Sturmian bounds for He₂H₈¹¹⁺ as an octagonal bipyramid

Nuclei 1–8 (charge 1) are at height z = 0, 1.95 from the z axis, at azimuths 0°, 45°, …, 315°; nucleus 9 (charge 2) is at (0,0,1.5); nucleus 10 (charge 2) is at (0,0,−1.5). They are held fixed. An electron in ℝ³, at distances r₁, …, r₁₀ from them, has H = −½Δ − 1/r₁ − … − 1/r₈ − 2/r₉ − 2/r₁₀ in atomic units. We enclose its ground energy E.

Bounds are rounded outwards (lower ones down, upper ones up), and the ratios Mv/v up for E's lower bound and down for its upper one. Gaps and percentages of −E come from the printed bounds.

The point group D₈h makes the sites within {1–8} and {9,10} equivalent. The table gives the distances Rᵢⱼ, the potential of the other charges Zⱼ, and ⟨H⟩ (rounded up) in each nucleus's own 1s orbital. Distances, overlaps and matrices are shown rounded, but used unrounded.
site | to 1–8 | to 9,10 | Σ Zⱼ/Rᵢⱼ | 1s energy
1 | 1.49 (×2), 2.76 (×2), 3.60 (×2), 3.9 | 2.46 (×2) | 4.50 | −4.77
9 | 2.46 (×8) | 3 | 3.92 | −5.91
Site 9 gives E ≤ −5.91, and merging all 12 units of charge gives E ≥ −72.

In the inner product of −½Δ + k²/2, k/rᵢ = Σₙ Pᵢₙ/n, where Pᵢₙ projects on the n² Sturmians of shell n about site i (hydrogen orbitals, all with exponent k). So H ≥ −k²/2 exactly when K = Σ ZᵢPᵢₙ/n is at most k (Birman–Schwinger). Past shell N, replacing 1/n by 1/(N+1) raises K and gives a lower bound on E, while replacing it by 0 gives an upper bound. As Σₙ Pᵢₙ = 1, either leaves a finite matrix.

For N = 1, K ≤ 6 + ½Σ ZᵢPᵢ₁, and that sum's nonzero eigenvalues are those of Mᵢⱼ = S(Rᵢⱼ)Zⱼ, with the overlap S(R) = (1+kR)e^(−kR). For a positive v, the top one lies between the least and greatest (Mv)ᵢ/vᵢ (Collatz–Wielandt). At k = 7.1, S(1.49) = 0.00029 and the rest are under 0.0005. With v = 1 the greatest ratio is 2.001. So K ≤ 6 + 2.001/2 ≤ 7.1, and E ≥ −25.205.
For the upper bound, K ≥ Σ ZᵢPᵢ₁. At k = 2.05, S(1.49) = 0.190, S(2.46) = 0.039, S(2.76) = 0.023, S(3) = 0.015, S(3.60) = 0.0052 and S(3.9) = 0.0030. Here are M, with its columns summed over equivalent sites, and a v:
M | 1–8 | 9,10 | v | Mv/v
1 | 1.441 | 0.156 | 1 | 2.064
9 | 0.312 | 2.031 | 4 | 2.108
So K reaches 2.064 ≥ 2.05, and E ≤ −2.10125.

For N = 2, K ≤ 4 + Σ Zᵢ(2Pᵢ₁/3 + Pᵢ₂/6). The ground state is positive, hence symmetric, which leaves 6 functions: the 1s, the 2s and the 2p that points away from the centroid, each summed over equivalent sites and divided by the root of their number. With w = kR, overlaps along a bond are e^(−w) times −2w²/3 (1s, 2s), 1+w−2w²/3+w³/3 (2s, 2s), 2w(1+w)/3 (1s, facing 2p), w(1+w−w²)/3 (2s, facing 2p), 1+w−w³/3 (parallel 2pσ) and 1+w+w²/3 (2pπ). At k = 5.4, let G be the Gram matrix, and d be 5.4 − 4 divided by 2Zᵢ/3 or Zᵢ/6. Then G ≤ diag(d) proves K ≤ k.
G | 1s on 1–8 | 2s on 1–8 | 2p on 1–8 | 1s on 9,10 | 2s on 9,10 | 2p on 9,10 | d
1s on 1–8 | 1.006 | −0.027 | −0.012 | 0.0001 | −0.001 | −0.001 | 2.1
2s on 1–8 | −0.027 | 1.089 | 0.037 | −0.001 | 0.005 | 0.003 | 8.4
2p on 1–8 | −0.012 | 0.037 | 1.032 | −0.001 | 0.004 | 0.003 | 8.4
1s on 9,10 | 0.0001 | −0.001 | −0.001 | 1.000 | −2×10⁻⁵ | −2×10⁻⁵ | 1.05
2s on 9,10 | −0.001 | 0.005 | 0.004 | −2×10⁻⁵ | 1.000 | 0.0001 | 4.2
2p on 9,10 | −0.001 | 0.003 | 0.003 | −2×10⁻⁵ | 0.0001 | 1.000 | 4.2
diag(d) − G has the positive pivots 1.09, 7.31, 7.37, 0.0500, 3.20 and 3.20, so E ≥ −14.58.

More shells, with k tuned, give these bounds in interval arithmetic. Only functions invariant under D₈h are needed, as the ground state is positive.
N | functions | tail 12/(N+1) | lower | upper | gap/(−E) | time
1 | 2 | 6 | −24.6 | −2.1 | 362% | 30 ms
2 | 6 | 4 | −14.3 | −2.8 | 185% | 20 ms
3 | 13 | 3 | −10.2 | −3.9 | 101% | 30 ms
4 | 23 | 12/5 | −8.03 | −4.96 | 49% | 30 ms
6 | 55 | 12/7 | −6.52 | −5.99 | 8.5% | 40 ms
8 | 106 | 4/3 | −6.32 | −6.13 | 3.1% | 60 ms
12 | 291 | 12/13 | −6.255 | −6.202 | 0.85% | 0.2 s
16 | 616 | 12/17 | −6.242 | −6.217 | 0.40% | 0.7 s
20 | 1123 | 4/7 | −6.237 | −6.224 | 0.21% | 2.4 s
From N = 12 to 20 the gap falls like N^−2.8. The upper bound passes site 9's −5.91 by N = 6. An uncertified Ritz calculation in 484 Gaussians gives −6.232.

A cut only misprices the weight beyond it. Here, uncertified, are the N = 20 trial state's weights ⟨Pᵢₙ⟩ in percent, the Gaussians' ⟨1/rᵢ⟩ = −∂E/∂Zᵢ, and the same derivative of the N = 2 lower bound.
site | n=1 | 2 | 3 | 4 | 5 | 6 | 7 | n>7 | ⟨1/rᵢ⟩ | at N=2
1 | 0.9 | 3.7 | 11.1 | 22.0 | 27.1 | 18.9 | 6.7 | 9.6 | 0.468 | 1.78
9 | 23.1 | 14.1 | 12.1 | 14.0 | 13.7 | 9.3 | 4.9 | 8.8 | 0.927 | 3.56
So ⟨−½Δ⟩ ≈ −6.232 + 8×0.468 + 4×0.927 ≈ 1.2. Cutting only some sites from 16 shells to 2 drops the lower bound from −6.242 to −11.66 for {1–8} (87% of −E) and −7.075 for {9,10} (13%).

Changing the charge of {1–8}, at N = 16:
charge | E
0.25 | [−3.572, −3.544]
0.5 | [−4.437, −4.408]
0.75 | [−5.325, −5.297]
1 | [−6.242, −6.217]
1.25 | [−7.198, −7.177]
1.5 | [−8.202, −8.184]
E is concave in it, with slope −8⟨1/r₁⟩. So the chords from 1 to 0.75 and 1.25 prove 0.44 ≤ ⟨1/r₁⟩ ≤ 0.491.